Quantum Max Cut on a graph with 7 vertices and 12 edges

On 7 qubits, hᵢⱼ = (1 − SWAPᵢⱼ)/2 projects on a singlet. Bound the top eigenvalue λ of Σ hᵢⱼ over the 12 edges 1–2, 1–6, 2–3, 2–4, 3–4, 3–5, 3–7, 4–5, 4–7, 5–6, 5–7, 6–7.

Bounds are rounded outwards (lower ones down, upper ones up). Percentages come from the printed bounds, and the share of λ that the matching achieves is rounded down.

Any state's score bounds λ from below. A maximum cut, {1,2,5,7} | {3,4,6}, misses 1–2, 3–4, 5–7, and scores 9/2 as a product state. Singlets on the matching 1–6, 3–7, 4–5 leave 1/4 on the other edges, and score 3 + 9/4 = 5.25.

From above, a star of d edges has Σh ≤ (d+1)/2, so the positive parts of 2⟨h⟩ − 1 form a fractional matching. Its dual, yᵢ + yⱼ ≥ 1 with y = 1/2 on every vertex, gives λ ≤ (12 + 3.5)/2 = 7.75.

Squares of Hermitian operators are nonnegative, and expand by h² = h and {hᵢⱼ, hᵢₖ} = (hᵢⱼ + hᵢₖ − hⱼₖ)/2. Images are under the 8 symmetries generated by (5 7), (3 4) and (2 6)(3 5)(4 7).
  (3 − 2(h₁₂ + h₁₆))² = 9 − 6(h₁₂ + h₁₆) − 2h₂₆, weight 1
  (2 − (h₁₂ + h₂₃ + h₂₄))² = 4 − 2(h₁₂ + h₂₃ + h₂₄) − 0.5(h₁₃ + h₁₄ + h₃₄), weight 3, 2 images
  (2 − (h₂₃ + h₃₄ + h₃₅ + h₃₇))² = 4 − 1.5(h₂₃ + h₃₄ + h₃₅ + h₃₇) − 0.5(h₂₄ + h₂₅ + h₂₇ + h₄₅ + h₄₇ + h₅₇), weight 3, 4 images
The weighted sum is ≥ 0, with constant 9 + 2×3×4 + 4×3×4 = 81. Dropping non-edges, each coefficient of −h should reach 12:
  1–2, 1–6: 6 + 3×2 = 12
  2–3, 2–4, 5–6, 6–7: 3×2 + 3×1.5 + 3×0.5 = 12
  3–4, 5–7: 3×3×0.5 + 2×3×1.5 = 13.5
  3–5, 3–7, 4–5, 4–7: 2×3×1.5 + 2×3×0.5 = 12
So λ ≤ 81/12 = 6.75.

Diagonalization certifies 6.08113 ≤ λ ≤ 6.08114. Measured from the lower end, the stars are 27% off and these squares 11%. At level k of a hierarchy, a semidefinite program finds the best sum of squares of degree-k polynomials in Paulis or swaps:
  Pauli level 1 (7 moments): λ ≤ 7.9261, 30% off
  swap level 1 (30 moments): λ ≤ 6.2618, 3.0% off
  Pauli level 2 (30 moments): λ ≤ 6.1476, 1.1% off
  swap level 2 (50 moments, 0.2 s): λ ≤ 6.08114, <0.001% off

Uncertified ⟨h⟩ at swap level 1 (in brackets, the top eigenstate), for one edge of each symmetry class: 0.58 (0.43) on 1–2, 0.62 (0.70) on 2–3, 0.08 (0.00) on 3–4, 0.61 (0.60) on 3–5. The relaxation puts 7.769 on the 21 pairs within {1…7}, where a total spin ≥ 1/2 allows (7 − 1)(7 + 3)/8 = 7.5. That constraint alone gives 6.1072, closing 86% of the gap.

Total spin 7/2 scores 0. For each lower total spin S, the top eigenvalue, and its bound from swap level 1 with ⟨hS²⟩ = S(S+1)⟨h⟩ imposed:
  S = 5/2, irrep [6,1], dimension 7 − 1 = 6: x/2 ≈ 2.866, where x² − 8x + 13 = 0; bound 2.867
  S = 3/2, irrep [5,2], dimension 21 − 7 = 14: x/2 ≈ 4.865, where x⁴ − 26x³ + 242x² − 950x + 1320 = 0; bound 4.916
  S = 1/2, irrep [4,3], dimension 35 − 21 = 14: x/2 ≈ 6.081, where x² − 18x + 71 = 0; bound 6.106
Only S = 1/2 has a bound reaching λ.

By the printed squares alone, the matching achieves 5.25/6.75 ≥ 77.7% of λ.